Boundary terms in a cluster bound for the Hubbard model on the square bilayer at n = 5/6

Spin-½ electrons move on an infinite two-dimensional lattice with sites A and B in each cell. Each cell's bonds, with the far end's cell offset in brackets, are of two types:
  α: A–A(1,0), B–B(1,0), A–A(0,1), B–B(0,1), with t = 1
  β (between the layers): A–B, with t = 0.5
Each site has five bonds.

  H = −Σ_bonds t T_ij + Σ_sites U d_i,

with T_ij = Σ_σ (c†_iσ c_jσ + h.c.), n_i = n_i↑ + n_i↓ and d_i = n_i↑ n_i↓. Here U = 16. There are n = 5/6 electrons per site, or 5/3 per cell, and e is the ground-state energy per site.

Take the cluster A00 B00 A01 B01 A10 A11, with sites numbered 1 to 6 in that order. Sites are named by position, so B10 is site B of cell (1,0). Which equalities between the means of equivalent operators raise its lower bound on e most, starting from equal weights?

Bounds are rounded outwards (lower ones down, upper ones up). Gaps and percentages come from the printed numbers.

Averaging a ground state over the lattice's symmetries keeps its energy and gives equivalent terms equal means. All sites are equivalent. So if a cluster operator h has the same total coefficient, for each type of term, as one cell of H − μ Σ n_i, then 2e − (5/3)μ = ⟨h⟩, which is at least the lowest level λ of h over all sectors of particle number and Sᶻ. Each bound has its own best μ, and a cluster's means refer to a mixture of the lowest states of h with the right density. The cluster has the bonds α 13 15 24 36 56, β 12 34. Equal weights give
  h = −0.8(T_13 + T_15 + T_24 + T_36 + T_56) − 0.25(T_12 + T_34) + (16/3)(d_1 + d_2 + d_3 + d_4 + d_5 + d_6) − μ[(1/3)(n_1 + n_2 + n_3 + n_4 + n_5 + n_6)],
and e ≥ −1.2194 at μ ≈ 2.19. The largest sector has 400 states. Some of the means that should agree are (uncertified)
  T_13 0.474, T_15 1.013, T_24 1.026, T_56 0.480;
  n_1 0.759, n_2 0.973, n_5 0.768.

Upper bounds come from trial states. Uncorrelated sites, filled at random so as to minimize just the on-site terms, have energy 0. A Hartree–Fock state (local spins up to 0.42, hardly any net spin) gives e ≤ −0.5224. Separate strips holding 4/5 of the bonds, in matrix-product states of bond dimension 120, give e ≤ −0.5609. A gap is the distance from a lower bound to −0.5609, relative to the energy 0.5609 gained over the uncorrelated sites.

If operators F and G are equivalent in the lattice, a multiple of F − G may be added to h, and the best one forces ⟨F⟩ = ⟨G⟩. Below, operators are averaged over the permutations generated by (1 3)(2 4)(5 6). We write S_i for the spin at i, X_ij = Σ_σ (c†_iσ c_jσ + h.c.) n_i,−σ, Y_ij = Σ_σ (c†_iσ c_jσ + h.c.)(n_i,−σ − n_j,−σ)² and S_ij = ½ c†_i σ c_j + h.c. (σ being the Pauli matrices). For the five types of operator whose means disagree most, among simple ones on up to three orbitals, imposing just the most violated relation gives
  Y_24 − Y_13, with mean 0.821: e ≥ −1.1982;
  S_5·S_6 − S_2·S_4, with mean 0.688: e ≥ −1.1960;
  T_24 − T_13, with mean 0.552: e ≥ −1.2156;
  n_2 T_15 − n_2 T_13, with mean 0.545: e ≥ −1.2175;
  n_2 S_5·S_6 − n_5 S_2·S_4, with mean 0.531: e ≥ −1.1967.
Each step below makes such trials and keeps the best, reoptimizing all coefficients. An arrow is a translation, and ~ another symmetry.
step | F | G | their sites | ⟨F⟩, ⟨G⟩ before | both after | lower bound | its rise as a share of the starting gap
1 | S_5·S_6 | S_2·S_4 | A10 A11 ~ B00 B01 | 0.035, −0.653 | −0.477 | −1.1960 | 3.6%
2 | T_24 | T_15 | B00 B01 ~ A00 A10 | 1.028, 0.468 | 0.729 | −1.1645 | 4.8%
3 | S_2·S_13 | S_2·S_15 | B00 A00 A01 ~ B00 A00 A10 | 0.036, −0.064 | −0.012 | −1.1607 | 0.6%
4 | S_1·S_5 | S_5·S_6 | A00 A10 ~ A10 A11 | −0.213, −0.317 | −0.277 | −1.1577 | 0.5%
5 | Y_15 | Y_13 | A00 A10 ~ A00 A01 | 0.504, 0.390 | 0.471 | −1.1543 | 0.5%
6 | Y_14 | Y_25 | A00 B01 ~ B00 A10 | 0.047, −0.013 | 0.017 | −1.1511 | 0.5%
7 | S_1·S_23 | S_2·S_14 | A00 B00 A01 ~ B00 A00 B01 | −0.070, −0.121 | −0.090 | −1.1479 | 0.5%
8 | S_5·S_26 | S_2·S_45 | A10 B00 A11 ~ B00 B01 A10 | 0.077, 0.029 | 0.043 | −1.1458 | 0.3%
9 | n_5 T_46 | n_5 T_14 | A10 B01 A11 ~ A10 A00 B01 | 0.068, 0.019 | 0.045 | −1.1451 | 0.1%
10 | X_23 | X_14 | B00 A01 ~ A00 B01 | 0.038, −0.002 | 0.019 | −1.1410 | 0.6%
11 | n_5 S_1·S_3 | n_1 S_3·S_6 | A10 A00 A01 ~ A00 A01 A11 | −0.217, −0.251 | −0.233 | −1.1392 | 0.3%
12 | S_5·S_14 | S_5·S_46 | A10 A00 B01 ~ A10 B01 A11 | 0.094, 0.063 | 0.073 | −1.1384 | 0.1%
13 | n_1 T_45 | n_2 T_45 | A00 B01 A10 ~ B00 B01 A10 | −0.172, −0.200 | −0.207 | −1.1366 | 0.3%
14 | X_13 | X_24 | A00 A01 ~ B00 B01 | 0.240, 0.211 | 0.232 | −1.1358 | 0.1%
15 | n_2 | n_1 | B00 ~ A00 | 0.860, 0.816 | 0.845 | −1.1302 | 0.9%

At step 10 the largest mismatch, 0.042 between n_5 T_13 and n_1 T_56, would have gained 0.0004, against 0.0041 for the one kept. Steps 1, 3, 4, 5, 6, 7, 8, 9, 10, 11, 12, 13 and 14 bring in operators that h did not contain. Rounded to three decimals, the final certificate, at μ = 2.084, adds to h
  0.403(S_5·S_6 − S_2·S_4) + 0.38(T_24 − T_15) + 0.048(S_2·S_13 − S_2·S_15) + 0.38(S_1·S_5 − S_5·S_6) + 0.343(Y_15 − Y_13) + 0.199(Y_14 − Y_25) + 0.28(S_1·S_23 − S_2·S_14) + 0.172(S_5·S_26 − S_2·S_45) + 0.011(n_5 T_46 − n_5 T_14) + 0.381(X_23 − X_14) + 0.225(n_5 S_1·S_3 − n_1 S_3·S_6) + 0.199(S_5·S_14 − S_5·S_46) + 0.139(n_1 T_45 − n_2 T_45) + 0.644(X_13 − X_24) + 0.542(n_2 − n_1).
With 0, 1, 2, … electrons the lowest levels are about 0.00, −2.65, −4.67, −5.51, −5.734, −5.734, −5.734, −1.95, 1.93, 6.05, 11.48, 17.49, 23.66. The proved minimum gives e ≥ [−5.7341 + 2.084 × 5/3]/2 ≥ −1.1304. A separate certificate, not shown, has less rounded coefficients, and its own minimum over all particle numbers gives −1.1302.

Optimizing the weights of H's terms imposes 7 relations and gives −1.0937. Whole families, with P_ij = c†_i↑ c†_i↓ c_j↓ c_j↑ + h.c. and R_kij = c†_k↑ c†_k↓ (c_i↓ c_j↑ + c_j↓ c_i↑) + h.c., add to that:
family | more relations | lower bound | share of that gap closed
+ S_k·S_ij | 17 | −1.0826 | 2.1%
+ X_ij | 10 | −1.0858 | 1.5%
+ n_k S_i·S_j | 17 | −1.0869 | 1.3%
+ n_i d_j | 10 | −1.0899 | 0.7%
+ n_k T_ij | 17 | −1.0899 | 0.7%
+ S_i·S_j | 4 | −1.0904 | 0.6%
+ Y_ij | 4 | −1.0908 | 0.5%
+ d_k S_i·S_j | 17 | −1.0911 | 0.5%
+ R_kij | 17 | −1.0911 | 0.5%
+ n_i n_j | 4 | −1.0926 | 0.2%
+ n_k n_i n_j | 5 | −1.0926 | 0.2%
+ d_k T_ij | 17 | −1.0927 | 0.2%
+ T_ij | 1 | −1.0933 | 0.1%
+ the families on up to two orbitals together | 41 | −1.0801 | 2.6%
The first eight families' largest mismatches at the optimized weights are S_1·S_45 0.131 against S_2·S_45 0.020; X_21 0.122 against X_12 0.071; n_5 S_2·S_4 −0.088 against n_2 S_5·S_6 −0.179; n_2 d_1 0.017 against n_1 d_2 0.012; n_5 T_46 0.097 against n_5 T_14 0.030; S_2·S_4 −0.115 against S_5·S_6 −0.255; Y_56 0.411 against Y_24 0.338; d_5 S_2·S_4 −0.002 against d_2 S_5·S_6 −0.006.
The families d_i d_j and P_ij, with eight relations in all, gain next to nothing alone and have no row. The last row took 2 s from a warm start, and the 15 chosen relations reach 64% of its gain over their starting point.

The gap 0.5192 of the best bound splits among the terms of H by the difference of their uncertified means:
term | coefficient per site | mean in the bound | in the best trial state | part of the gap
d_i | 16 | 0.0237 | 0.0086 | −0.242
T_ij on α bonds | −2 | 0.6800 | 0.3173 | 0.725
T_ij on β bonds | −0.25 | 0.3967 | 0.2538 | 0.036

Result: −1.0801 ≤ e ≤ −0.5609, a gap of 93%. The lower bound comes from adding the families on up to two orbitals together, by a separate certificate that is not shown. The best mean-field energy found, −0.5224, is too high by 0.0385 to 0.5577.